Low levels of the cut-off Coulomb potential, bounded by tangent power laws

In the continuum in three dimensions, H = −½∇² + V(r) in atomic units, with V(r) = −1/(r + 20). A level (n,ℓ) has n radial nodes and angular momentum ℓ. Bound (0,0), (0,1), (0,2), (1,1), (0,3), (2,0), (0,4), (1,3) and (3,0), with errors relative to each level's binding energy.

Bounds are rounded outwards (lower ones down, upper ones up). Errors and gaps come from the printed numbers.

Here V′ = 1/(20 + r)² is positive, and V″ = −2/(20 + r)³. If V is a convex function of h(r), each tangent c + a h lies below V and bounds every level from below, by min–max. Concavity gives upper bounds. Any contact radius t is valid. The tables round the best t, and give the tangent's a and c, the level in the potential a h, and the bound that results. Errors are measured from the middle of the node count's intervals, in the last table.

For h = −1/r, rV″ + 2V′ = 40/(20 + r)³ is positive, so V is convex in h. Then a = t²/(20 + t)² and c = −20/(20 + t)². The Coulomb levels give E ≥ c − 0.5a²/N², with N = n + ℓ + 1. This is best where t³V′ = t³/(20 + t)² equals N².
level | N | t | a | c | level of a h | lower | error
(0,0) | 1 | 9.6 | 0.1052 | −0.02283 | −0.00553 | −0.0284 | 11%
(0,1) | 2 | 17.9 | 0.2231 | −0.01392 | −0.00622 | −0.0202 | 7.2%
(0,2) | 3 | 27 | 0.3300 | −0.009054 | −0.006050 | −0.01511 | 5.0%
(1,1) | 3 | 27 | 0.3300 | −0.009054 | −0.006050 | −0.0152 | 18%
(0,3) | 4 | 38 | 0.42925 | −0.005945 | −0.005758 | −0.01171 | 3.8%
(2,0) | 3 | 27 | 0.3300 | −0.009054 | −0.006050 | −0.0152 | 34%
(0,4) | 5 | 49 | 0.5043 | −0.004201 | −0.005086 | −0.00929 | 2.9%
(1,3) | 5 | 49 | 0.5043 | −0.004201 | −0.005086 | −0.00929 | 9.7%
(3,0) | 4 | 38 | 0.42925 | −0.005945 | −0.005758 | −0.01171 | 38%

For h = r², rV″ − V′ = −(20 + 3r)/(20 + r)³ is negative, so V is concave in h. Then a = 0.5/(t(20 + t)²) and c = −0.5(40 + 3t)/(20 + t)². The oscillator gives E ≤ c + M√(0.5a), with M = 4n + 2ℓ + 3. This is best where t³V′ = t³/(20 + t)² equals 0.25M².
level | M | t | a | c | level of a h | upper | error
(0,0) | 3 | 13.7 | 0.00003214 | −0.03571 | 0.01203 | −0.0236 | 8.1%
(0,1) | 5 | 22 | 0.00001288 | −0.03005 | 0.01269 | −0.0173 | 8.2%
(0,2) | 7 | 32 | 5.778×10⁻⁶ | −0.02515 | 0.01190 | −0.0132 | 8.3%
(1,1) | 9 | 43 | 2.930×10⁻⁶ | −0.021290 | 0.010893 | −0.0103 | 20%
(0,3) | 9 | 43 | 2.9297×10⁻⁶ | −0.021290 | 0.010893 | −0.01039 | 7.9%
(2,0) | 11 | 56 | 1.546×10⁻⁶ | −0.01801 | 0.00967 | −0.0083 | 27%
(0,4) | 11 | 56 | 1.546×10⁻⁶ | −0.018006 | 0.009671 | −0.00833 | 7.7%
(1,3) | 13 | 70 | 8.8183×10⁻⁷ | −0.0154321 | 0.0086322 | −0.00679 | 20%
(3,0) | 15 | 86 | 5.1744×10⁻⁷ | −0.013261 | 0.007630 | −0.00563 | 34%

For h = r, V″ = −2/(20 + r)³ is negative, so V is concave in h. Then a = 1/(20 + t)² and c = −2(10 + t)/(20 + t)². By scaling, E ≤ c + 0.5ε(2a)^(2/3), where ε is a node-count bound for −∇² + r.
level | ε | t | a | c | level of a h | upper | error
(0,0) | 2.3382 | 12.6 | 0.00094095 | −0.042531 | 0.017820 | −0.02471 | 3.7%
(0,1) | 3.3613 | 21 | 0.00059488 | −0.036883 | 0.018871 | −0.01801 | 4.4%
(0,2) | 4.2482 | 31 | 0.00038447 | −0.031526 | 0.017828 | −0.01369 | 4.8%
(1,1) | 4.8845 | 39 | 0.0002873 | −0.02815 | 0.01688 | −0.0112 | 13%
(0,3) | 5.051 | 42 | 0.00026015 | −0.027055 | 0.016337 | −0.01071 | 5.0%
(2,0) | 5.5206 | 49 | 0.0002100 | −0.02478 | 0.01548 | −0.0093 | 18%
(0,4) | 5.7945 | 54 | 0.000182615 | −0.023375 | 0.014803 | −0.00857 | 5.0%
(1,3) | 6.3322 | 65 | 0.00013841 | −0.020761 | 0.013448 | −0.00731 | 14%
(3,0) | 6.7868 | 75 | 0.000110803 | −0.0188366 | 0.0124267 | −0.00640 | 25%

A validated node count gives the true levels. They are shown with the gap between the best bounds above, the uncertified mean radius, and the local power 1 + rV″/V′ there:
level | E between | envelope gap | ⟨r⟩ | power
(0,0) | −0.025670 and −0.025669 | 14% | 13.1 | 0.21
(0,1) | −0.018847 and −0.018846 | 12% | 21.8 | −0.04
(0,2) | −0.014388 and −0.014387 | 9.9% | 31.4 | −0.22
(1,1) | −0.01290 and −0.01289 | 31% | 39.7 | −0.33
(0,3) | −0.011279 and −0.011278 | 8.9% | 42.2 | −0.36
(2,0) | −0.01139 and −0.01138 | 52% | 48.7 | −0.42
(0,4) | −0.009025 and −0.009024 | 8.0% | 54.4 | −0.46
(1,3) | −0.008469 and −0.008468 | 23% | 64.1 | −0.52
(3,0) | −0.008502 and −0.008501 | 62% | 70.7 | −0.56

Of the eight steps between these levels in order of energy, the envelopes prove (0,0) < (0,1), (0,1) < (0,2) and (0,3) < (0,4). Convexity in −1/r itself (Baumgartner–Grosse–Martin) puts (1,1) above (0,2), (2,0) above (1,1) and (1,3) above (0,4), in fact by 0.0015, 0.0015 and 0.00056. Concavity in r² puts (1,1) below (0,3), in fact by 0.0016.